From DQG towards DQG+T1+T2, one inequality at a time: SeF₂, (4e, 4o)

The model geometry is C2v, with these bond lengths in Å: each Se–F 1.74. Angle: F1–Se–F2 98°. H is the Coulomb Hamiltonian of 4 electrons in the 4 natural orbitals of a ¹A₁ CASSCF/cc-pVDZ solution, with 24 inner orbitals (11 a₁, 2 a₂, 5 b₁, 6 b₂) kept full. This finite model is defined by its integrals in double precision, and its lower bounds say nothing about the continuum.

Orbitals (C2v labels; main atomic weights):
1 (a₁): σ(Se–F); F 2p 67%, Se 4p 30%
2 (b₂): σ(Se–F); F 2p 78%, Se 4p 19%
3 (a₁): σ*(Se–F); Se 4p 51%, F 2p 24%, non-valence 12%
4 (b₂): σ*(Se–F); Se 4p 58%, F 2p 18%, non-valence 20%

The determinant Φ with occupations |2200⟩ lies at −2598.6290 hartree. E is H's lowest singlet eigenvalue, in millihartree (mEh) from there, and −E will be called the correlation energy. Starting from the DQG lower bound, how much does each short violated inequality of type T1 or T2 buy?

Energy bounds are rounded outwards (lower ones down, upper ones up). The gaps and percentages that follow come from the printed numbers, and are rounded up where marked ≤.

⟨H⟩ is linear in the one- and two-electron density matrices (the moments), so its minimum under conditions that every state obeys is a lower bound, here certified in interval arithmetic. The minimizing moments are called the optimum. With annihilators a, occupations n = a†a and their total N, ⟨B†B⟩ ≥ 0 for any linear combination B of monomials aa (D), a†a† (Q) or a†a (G). For aaa (T1) or a†aa (T2), the three-electron terms cancel in ⟨B†B + BB†⟩ ≥ 0. The moments are spin-invariant, and obey the sum rules ⟨X(N − 4)⟩ = ⟨XS_z⟩ = 0 for X = 1 or a†a.

Full CI (12 ¹A₁ functions) gives a state Ψ with the leading weights |2200⟩ 0.9667, |1111⟩ 0.0158, |0220⟩ 0.0059, |2020⟩ 0.0050, |2002⟩ 0.0037, |0202⟩ 0.0026 and occupations 1.967, 1.966, 0.038, 0.029. Ψ proves E ≤ −53.2766 and is numerically exact, so a lower bound's gap to that is its own slack. DQG gives E ≥ −53.4602, a gap of 0.34% of the correlation energy, and DQG+T1+T2 gives E ≥ −53.2767 (≤ 0.00019%, in 0.2 s). Each step below finds a few monomials that expose a violation in the last optimum, imposes the condition on all their combinations (a small block of its matrix), and minimizes again. Progress is given as a share of the way from DQG to DQG+T1+T2. Moments are uncertified, and those of the DQG optimum include the occupations 1.966, 1.967, 0.038, 0.029.

Step 1. The optimum violates T2 on orbitals 1, 2 [σ(Se–F)] and 4 [σ*(Se–F)]. Take B₁ = a†₂↓a₄↓a₁↑ and B₂ = a†₁↓a₄↓a₂↑ (braces are anticommutators).
rounded mean of | Ψ | DQG
{B₁†, B₁} = n₁↑(1−n₂↓)n₄↓ + (1−n₁↑)n₂↓(1−n₄↓) = n₂↓ − n₁↑n₂↓ + n₁↑n₄↓ − n₂↓n₄↓ | 0.00958 | 0.01167
{B₂†, B₂} = (1−n₁↓)n₂↑n₄↓ + n₁↓(1−n₂↑)(1−n₄↓) | 0.00757 | 0.00732
{B₁†, B₂} = −[n₄↓ + (1−n₄↓)]a†₁↑a†₁↓a₂↓a₂↑ = −a†₁↑a†₁↓a₂↓a₂↑ | −0.00850 | −0.00950
In the last column the cross term's size exceeds the Cauchy–Schwarz limit √(0.01167×0.00732) = 0.00924. For B = 3B₁ + 4B₂, ⟨B†B + BB†⟩ = 9×0.01167 + 16×0.00732 − 24×0.00950 = −0.00585, against 0.00334 in Ψ. Then E ≥ −53.3746, up by 0.0856, and 47% of the way.

Step 2. The optimum violates T2 on orbitals 1, 2 [σ(Se–F)] and 3, 4 [σ*(Se–F)]. Take B₁ = a†₄↓a₃↑a₂↓ and B₂ = a†₃↓a₃↑a₁↓.
rounded mean of | Ψ | after step 1
{B₁†, B₁} = n₂↓n₃↑(1−n₄↓) + (1−n₂↓)(1−n₃↑)n₄↓ = n₄↓ + n₂↓n₃↑ − n₂↓n₄↓ − n₃↑n₄↓ | 0.00958 | 0.01033
{B₂†, B₂} = n₁↓n₃↑(1−n₃↓) + (1−n₁↓)(1−n₃↑)n₃↓ | 0.00803 | 0.00725
{B₁†, B₂} = −[n₃↑ + (1−n₃↑)]a†₂↓a†₃↓a₄↓a₁↓ = −a†₂↓a†₃↓a₄↓a₁↓ | −0.00870 | −0.00883
In the last column the cross term's size exceeds the Cauchy–Schwarz limit √(0.01033×0.00725) = 0.00865. For B = 3B₁ + 4B₂, ⟨B†B + BB†⟩ = 9×0.01033 + 16×0.00725 − 24×0.00883 = −0.00295, against 0.00590 in Ψ. Then E ≥ −53.3578, up by 0.0168, and 56% of the way.

Step 3. The optimum violates T2 on orbitals 1 [σ(Se–F)] and 3, 4 [σ*(Se–F)]. Take B₁ = a†₁↑a₄↑a₃↑, B₂ = a†₃↓a₄↑a₁↓ and B₃ = a†₄↓a₃↑a₁↓.
rounded mean of | Ψ | after step 2
{B₁†, B₁} = (1−n₁↑)n₃↑n₄↑ + n₁↑(1−n₃↑)(1−n₄↑) = n₁↑ − n₁↑n₃↑ − n₁↑n₄↑ + n₃↑n₄↑ | 0.96702 | 0.96679
{B₂†, B₂} = n₁↓(1−n₃↓)n₄↑ + (1−n₁↓)n₃↓(1−n₄↑) | 0.00958 | 0.01015
{B₃†, B₃} = n₁↓n₃↑(1−n₄↓) + (1−n₁↓)(1−n₃↑)n₄↓ | 0.00757 | 0.00764
{B₁†, B₂} = [n₄↑ + (1−n₄↑)]a†₃↑a†₃↓a₁↓a₁↑ = a†₃↑a†₃↓a₁↓a₁↑ | −0.07628 | −0.07806
{B₁†, B₃} = −[n₃↑ + (1−n₃↑)]a†₄↑a†₄↓a₁↓a₁↑ = −a†₄↑a†₄↓a₁↓a₁↑ | 0.05140 | 0.05021
{B₂†, B₃} = −[n₁↓ + (1−n₁↓)]a†₄↑a†₄↓a₃↓a₃↑ = −a†₄↑a†₄↓a₃↓a₃↑ | −0.00820 | −0.00857
For B = B₁ + 23B₂ + 20B₃, the last column gives ⟨B†B + BB†⟩ = 0.96679 + 529×0.01015 + 400×0.00764 − 46×0.07806 + 40×0.05021 − 920×0.00857 = −0.07462, against 0.06596 in Ψ. Then E ≥ −53.3376, up by 0.0202, and 67% of the way.

Step 4. The optimum violates T1 on orbitals 2 [σ(Se–F)] and 3, 4 [σ*(Se–F)]. For B = a₄↑a₃↑a₂↓, {B†, B} = n₂↓n₃↑n₄↑ + (1−n₂↓)(1−n₃↑)(1−n₄↑) = 1 − n₂↓ − n₃↑ − n₄↑ + n₂↓n₃↑ + n₂↓n₄↑ + n₃↑n₄↑ has the rounded mean 0.00000 in Ψ, but −0.00006 in that optimum. Then E ≥ −53.3265, up by 0.0111, and 73% of the way.

Step 5. The optimum violates T1 on orbitals 1, 2 [σ(Se–F)] and 3, 4 [σ*(Se–F)]. Take B₁ = a₄↑a₁↓a₁↑, B₂ = a₃↑a₂↓a₁↑ and B₃ = a₄↑a₃↑a₁↓.
rounded mean of | Ψ | after step 4
{B₁†, B₁} = n₁↑n₁↓n₄↑ + (1−n₁↑)(1−n₁↓)(1−n₄↑) = 1 − n₁↑ − n₁↓ − n₄↑ + n₁↑n₁↓ + n₁↑n₄↑ + n₁↓n₄↑ | 0.009575 | 0.009859
{B₂†, B₂} = n₁↑n₂↓n₃↑ + (1−n₁↑)(1−n₂↓)(1−n₃↑) | 0.007820 | 0.007535
{B₃†, B₃} = n₁↓n₃↑n₄↑ + (1−n₁↓)(1−n₃↑)(1−n₄↑) | 0.000005 | 0.000000
{B₁†, B₂} = [n₁↑ + (1−n₁↑)]a†₁↓a†₄↑a₃↑a₂↓ = a†₁↓a†₄↑a₃↑a₂↓ | 0.008597 | 0.008582
{B₁†, B₃} = −[n₁↓n₄↑ − (1−n₁↓)(1−n₄↑)]a†₁↑a₃↑ = (1 − n₁↓ − n₄↑)a†₁↑a₃↑ | 0.000115 | 0.000263
{B₂†, B₃} = −[n₃↑ + (1−n₃↑)]a†₁↑a†₂↓a₄↑a₁↓ = −a†₁↑a†₂↓a₄↑a₁↓ | 0.000118 | 0.000302
For B = 3B₁ − 4B₂ + 7B₃, the last column gives ⟨B†B + BB†⟩ = 9×0.009859 + 16×0.007535 + 49×0.000000 − 24×0.008582 + 42×0.000263 − 56×0.000302 = −0.002543, against 0.003434 in Ψ. Then E ≥ −53.3237, up by 0.0028, and 74% of the way.

Step 6. The optimum violates T1 on orbitals 1, 2 [σ(Se–F)] and 3 [σ*(Se–F)]. Take B₁ = a₃↑a₂↓a₂↑ and B₂ = a₃↑a₁↓a₁↑.
rounded mean of | Ψ | after step 5
{B₁†, B₁} = n₂↑n₂↓n₃↑ + (1−n₂↑)(1−n₂↓)(1−n₃↑) = 1 − n₂↑ − n₂↓ − n₃↑ + n₂↑n₂↓ + n₂↑n₃↑ + n₂↓n₃↑ | 0.009579 | 0.009846
{B₂†, B₂} = n₁↑n₁↓n₃↑ + (1−n₁↑)(1−n₁↓)(1−n₃↑) | 0.007568 | 0.007894
{B₁†, B₂} = [n₃↑ + (1−n₃↑)]a†₂↑a†₂↓a₁↓a₁↑ = a†₂↑a†₂↓a₁↓a₁↑ | 0.008504 | 0.008841
In the last column the cross term's size exceeds the Cauchy–Schwarz limit √(0.009846×0.007894) = 0.008816. For B = 6B₁ − 7B₂, ⟨B†B + BB†⟩ = 36×0.009846 + 49×0.007894 − 84×0.008841 = −0.001382, against 0.001340 in Ψ. Then E ≥ −53.3214, up by 0.0023, and 76% of the way.

Step 7. The optimum violates T1 on orbitals 1, 2 [σ(Se–F)] and 3, 4 [σ*(Se–F)]. Take B₁ = a₄↑a₃↓a₃↑, B₂ = a₄↑a₁↓a₁↑ and B₃ = a₃↑a₂↑a₁↓.
rounded mean of | Ψ | after step 6
{B₁†, B₁} = n₃↑n₃↓n₄↑ + (1−n₃↑)(1−n₃↓)(1−n₄↑) = 1 − n₃↑ − n₃↓ − n₄↑ + n₃↑n₃↓ + n₃↑n₄↑ + n₃↓n₄↑ | 0.967010 | 0.966600
{B₂†, B₂} = n₁↑n₁↓n₄↑ + (1−n₁↑)(1−n₁↓)(1−n₄↑) | 0.009575 | 0.009820
{B₃†, B₃} = n₁↓n₂↑n₃↑ + (1−n₁↓)(1−n₂↑)(1−n₃↑) | 0.008022 | 0.008104
{B₁†, B₂} = [n₄↑ + (1−n₄↑)]a†₃↑a†₃↓a₁↓a₁↑ = a†₃↑a†₃↓a₁↓a₁↑ | −0.076277 | −0.076588
{B₁†, B₃} = [n₃↑ + (1−n₃↑)]a†₃↓a†₄↑a₂↑a₁↓ = a†₃↓a†₄↑a₂↑a₁↓ | 0.063286 | 0.063239
{B₂†, B₃} = −[n₁↓ + (1−n₁↓)]a†₁↑a†₄↑a₃↑a₂↑ = −a†₁↑a†₄↑a₃↑a₂↑ | −0.008704 | −0.008897
For B = B₁ + 51B₂ + 50B₃, the last column gives ⟨B†B + BB†⟩ = 0.966600 + 2601×0.009820 + 2500×0.008104 − 102×0.076588 + 100×0.063239 − 5100×0.008897 = −0.094356, against 0.084531 in Ψ. Then E ≥ −53.3114, up by 0.0100, and 81% of the way.

Step 8. The optimum violates T1 on orbitals 1, 2 [σ(Se–F)] and 3, 4 [σ*(Se–F)]. Take B₁ = a₄↓a₄↑a₃↑, B₂ = a₄↑a₂↓a₁↑ and B₃ = a₃↑a₁↓a₁↑.
rounded mean of | Ψ | after step 7
{B₁†, B₁} = n₃↑n₄↑n₄↓ + (1−n₃↑)(1−n₄↑)(1−n₄↓) = 1 − n₃↑ − n₄↑ − n₄↓ + n₃↑n₄↑ + n₃↑n₄↓ + n₄↑n₄↓ | 0.967013 | 0.966536
{B₂†, B₂} = n₁↑n₂↓n₄↑ + (1−n₁↑)(1−n₂↓)(1−n₄↑) | 0.008019 | 0.008115
{B₃†, B₃} = n₁↑n₁↓n₃↑ + (1−n₁↑)(1−n₁↓)(1−n₃↑) | 0.007568 | 0.007612
{B₁†, B₂} = −[n₄↑ + (1−n₄↑)]a†₃↑a†₄↓a₂↓a₁↑ = −a†₃↑a†₄↓a₂↓a₁↑ | −0.063286 | −0.063258
{B₁†, B₃} = [n₃↑ + (1−n₃↑)]a†₄↑a†₄↓a₁↓a₁↑ = a†₄↑a†₄↓a₁↓a₁↑ | −0.051399 | −0.050572
{B₂†, B₃} = [n₁↑ + (1−n₁↑)]a†₂↓a†₄↑a₃↑a₁↓ = a†₂↓a†₄↑a₃↑a₁↓ | 0.007694 | 0.007773
For B = B₁ + 44B₂ − 39B₃, the last column gives ⟨B†B + BB†⟩ = 0.966536 + 1936×0.008115 + 1521×0.007612 − 88×0.063258 + 78×0.050572 − 3432×0.007773 = −0.043996, against 0.036871 in Ψ. Then E ≥ −53.3099, up by 0.0015, and 82% of the way.

Some later steps, taken in the same way:
step | type | the block's lowest eigenvalue | E ≥ | of the way | gap over −E
10 | T1 | −0.000016 | −53.3052 | 84% | 0.054%
15 | T1 | −0.000009 | −53.2997 | 87% | 0.043%
20 | T1 | −0.000004 | −53.2920 | 92% | 0.029%
26 | T1 | −0.000004 | −53.2859 | 95% | 0.017%

At step 10, withdrawing the block of step 1, 2, 3, 4, 5, 6, 7 or 8 would cost under 0.0001, under 0.0001, 0.0009, under 0.0001, 0.0076, under 0.0001, 0.0039 or 0.0060 mEh. After step 26 the search finds nothing more to add. After step 26, the whole matrix still has an eigenvalue of −0.00004 in T2.